Barta bounds for the 3dδ level of NaH¹¹⁺ at R = 0.8

An electron in ℝ³ has H = −½Δ − 11/r_A − 1/r_B in atomic units, with A and B fixed 0.8 apart. With ξ = (r_A+r_B)/0.8 and η = (r_B−r_A)/0.8, 3dδ is ρ²e^(2iφ)f(ξ)g(η), in cylindrical ρ and φ, where f has no node and g has no node. We enclose its energy E without any integral.

Bounds are rounded outwards (lower ones down, upper ones up). Gaps come from the printed bounds.

The atomic ψ = ρ²e^(2iφ)exp(−(11/3)r_A) has Hψ/ψ = −121/18 − 1/r_B, which has no floor. With both cusps, ρ²e^(2iφ)exp(−(11/3)r_A − (1/3)r_B) has Hψ/ψ = −61/9 − (11/9)cos θ, where AB subtends θ at the electron, so −8 ≤ E ≤ −50/9.

For E = −(25/8)p², 2r_Ar_B(H−E) acts on fg as the sum of
X = −(ξ²−1)∂² − 6ξ∂ + p²(ξ²−1) − 9.6ξ and Y = −(1−η²)∂² + 6η∂ + p²(1−η²) − 8η.
X's lowest eigenvalue α and Y's lowest β grow with p and cancel at 3dδ, so α + β ≥ 0 at some p proves E ≥ −(25/8)p². By Barta's inequality they lie within the ranges of Xf/f and Yg/g for positive trial functions.

From below, take p = 1.57, t = (ξ−1)/(ξ+1) in [0,1), and f = (ξ+1)^(0.06) e^(−1.57ξ)h(t). Then Xf/f has the term (3.14×3.06 − 9.6)ξ ≥ 0.0084, and the rest is −0.3684 − 0.1236t − [t(1−t)²h″ + (3 − 8.16t − 1.12t²)h′]/h. Put h = exp(∫v dt) with v = 0.01. That makes the rest
−0.3984 − 0.0421t + 0.0114t² − 0.0001t³,
which runs from −0.3984 at t = 0 to −0.4292 at 1. Adding the ξ term's 0.0084, α ≥ −0.421.
Put g = exp(∫v dη) with v = 1.35 + 0.1η. Then Yg/g = 2.4649 − 8η − 2.4649η² − (1−η²)(1.9225 + 0.27η + 0.01η²) + 6η(1.35 + 0.1η)
= 0.5424 − 0.17η + 0.0476η² + 0.27η³ + 0.01η⁴,
whose turning and end values are 0.5000 at η = −1, 0.6065 at −0.53, 0.4996 at 0.40 and 0.7000 at 1. So β ≥ 0.499, α + β ≥ 0.078, and E ≥ −(25/8)(1.57)² ≥ −7.703. Here and below, coefficients are shown rounded, but each step and value uses the exact ones.

From above, take p = 1.558, and f = (ξ+1)^(0.08) e^(−1.558ξ)h(t). Then Xf/f has the term (3.116×3.08 − 9.6)ξ ≤ −0.00272, and the rest is −0.4893 − 0.1664t − [t(1−t)²h″ + (3 − 8.072t − 1.16t²)h′]/h. Put h = exp(∫v dt) with v = 0.02. That makes the rest
−0.5493 − 0.0054t + 0.024t² − 0.0004t³,
whose turning and end values are −0.5493 at t = 0, −0.5496 at 0.11 and −0.5310 at 1. Adding the ξ term's −0.00272, α ≤ −0.533.
Put g = exp(∫v dη) with v = 1.37 + 0.05η. Then Yg/g = 2.4274 − 8η − 2.4274η² − (1−η²)(1.9269 + 0.137η + 0.0025η²) + 6η(1.37 + 0.05η)
= 0.5005 + 0.083η − 0.2030η² + 0.137η³ + 0.0025η⁴,
whose turning and end values are 0.0800 at η = −1, 0.5108 at 0.29, 0.5067 at 0.68 and 0.5200 at 1. So β ≤ 0.520, α + β ≤ −0.013, and E ≤ −(25/8)(1.558)² ≤ −7.585.

At p = 1.57, α's floor −0.421 becomes −0.49 without the coefficient 0.01. At p = 1.57, β's floor 0.499 becomes −7.40 without the coefficient 1.35 and −0.10 without the coefficient 0.1. Without (ξ+1)^(0.06), Xf/f would fall like −0.18ξ and give no bound.

Tuning p and the polynomials in the two exponents, of the listed degrees in t and η, gives these bounds on E. It starts from a fit to the finite-difference results below. The slack is how far the floors lie under α and β at the true p.
degrees | lower | upper | gap/(−E) | slack under α, β | time
0, 0 | −18.4 | −3.4 | 197% | 0.1, 9 | 4 ms
0, 1 | −8.01 | −7.54 | 6.2% | 0.1, 0.5 | 30 ms
1, 2 | −7.636 | −7.608 | 0.37% | 0.0003, 0.03 | 80 ms
1, 3 | −7.6204 | −7.6144 | 0.079% | 0.0003, 0.004 | 70 ms
2, 4 | −7.61770 | −7.61745 | 0.0033% | 6×10⁻⁶, 0.0002 | 80 ms
3, 6 | −7.61754418 | −7.61754374 | 5.8×10⁻⁶% | <10⁻⁶, <10⁻⁶ | 0.1 s

Finite differences, uncertified, give E ≈ −7.61754 and α = −β ≈ −0.5096. At degree 2, the best Yg/g touches its floor at −1.00 (weight 0.08) and 0.46 (weight 0.92), the weights being the Lagrange multipliers of the search for the highest floor. As a distribution these have ⟨η⟩ = 0.34 and ⟨η²⟩ = 0.27, against the true 0.35 and 0.23.